A renormalized lower bound for the spin-½ Heisenberg J₁–J₂ chain

Each site n ∈ ℤ has a spin Sₙ of length ½ (ħ = 1), and

H = Σₙ [Sₙ·Sₙ₊₁ − 0.5 Sₙ·Sₙ₊₂].

Bound the ground-state energy per site, e, by consistent marginals that a matrix-product tensor compresses.

Bounds are rounded outwards (lower ones down, upper ones up). Gaps come from the printed numbers.

Turning every second spin by π about y makes the summand −SˣₙSˣₙ₊₁ + SʸₙSʸₙ₊₁ − SᶻₙSᶻₙ₊₁ − 0.5 (SˣₙSˣₙ₊₂ + SʸₙSʸₙ₊₂ + SᶻₙSᶻₙ₊₂), and all below is in that frame. Take the matrix-product state with A(↑) = [[5, −1], [−1, 0]] and A(↓) = [[−2, −3], [−3, 0]]. On the entries 11, 12, 22 of a symmetric M, its transfer map M → ΣAMAᵀ is [[29, 2, 10], [1, 10, 0], [10, 0, 0]], with leading eigenvalue 32.20. Contracting with the fixed point [[0.763, 0.034], [0.034, 0.237]] (shown rounded) on both sides gives ⟨SˣₙSˣₙ₊₁⟩ = 0.16061, ⟨SʸₙSʸₙ₊₁⟩ = −0.12667, ⟨SᶻₙSᶻₙ₊₁⟩ = 0.13789, ⟨SˣₙSˣₙ₊₂⟩ = 0.08657, ⟨SʸₙSʸₙ₊₂⟩ = 0.03934 and ⟨SᶻₙSᶻₙ₊₂⟩ = 0.05368, so e ≤ −0.5149. Bond dimension χ = 48 gives e ≤ −0.5409. The best product state found has −0.3750, which puts the correlation energy at about 0.1659. Gaps to −0.5409, in brackets below, are fractions of that.

Minimizing the energy over density matrices of a window whose left and right marginals agree gives e ≥ −0.62501 on 3 sites (51%), −0.62501 on 4 (51%), −0.578 on 5 (22%), −0.578 on 6 (22%), −0.561 on 7 (12%) and −0.561 on 8 (12%), the last in 9 s.

Beyond six sites, keep only ω = (1⊗W⊗1)ρ(1⊗W⊗1)ᵀ, of side 4χ², where W sends the inner spins to the product of their matrices: ↑↑ → [[26, −5], [−5, 1]], ↑↓ → [[−7, −15], [2, 3]], ↓↑ → [[−7, 2], [−15, 3]], ↓↓ → [[13, 6], [6, 9]], and so on. If R and L multiply in one more spin's matrix on the right and on the left, the next length's ω′ ⪰ 0 has tr_right ω′ = (1⊗R)ω(1⊗R)ᵀ and tr_left ω′ = (L⊗1)ω(L⊗1)ᵀ. The state is also averaged over the rotation by π about z and the rotation by π about x, which the six-site ρ must respect. The true state meets all these conditions whatever the tensor, so each entry below is a lower bound on e. A column ends when it stalls, closes the gap or grows costly.

sites | side of ρ | the tensor above | a χ = 3 tensor with energy −0.525 | a χ = 4 tensor with energy −0.5378
8 | 256 | −0.561 (12%), 0.08 s | −0.561 (12%), 0.2 s | −0.561 (12%), 2 s
12 | 4096 | −0.556 (9.1%), 0.1 s | −0.5502 (5.6%), 0.9 s | −0.5495 (5.2%), 8 s
16 | 65536 | −0.556 (9.1%), 0.2 s | −0.5476 (4.0%), 1 s | −0.5459 (3.0%), 14 s
24 | 2²⁴ | −0.556 (9.1%), 0.3 s | −0.5465 (3.4%), 2 s | −0.5436 (1.6%), 26 s
32 | 2³² | not run | −0.5464 (3.3%), 4 s | not run

Compression leaves a gap of 0.0027 at best in this table, 7.4 times smaller than the 0.0201 of eight full sites. A random χ = 2 tensor gives −0.554 (7.9%) on 12 sites, which beats the tensor above there. Altogether −0.5436 ≤ e ≤ −0.5409. The lower bound comes from the table's entry for 24 sites and χ = 4, and the upper from the state with χ = 48, by separate certificates that are not printed.

uncertified mean, in the turned frame | optimum on 24 sites, χ = 4 | a trial state of large χ
SˣₙSˣₙ₊₁ | 0.1469 | 0.1460
SʸₙSʸₙ₊₁ | −0.1465 | −0.1460
SᶻₙSᶻₙ₊₁ | 0.1465 | 0.1460
SˣₙSˣₙ₊₂ | 0.0696 | 0.0687
SʸₙSʸₙ₊₂ | 0.0689 | 0.0686
SᶻₙSᶻₙ₊₂ | 0.0689 | 0.0687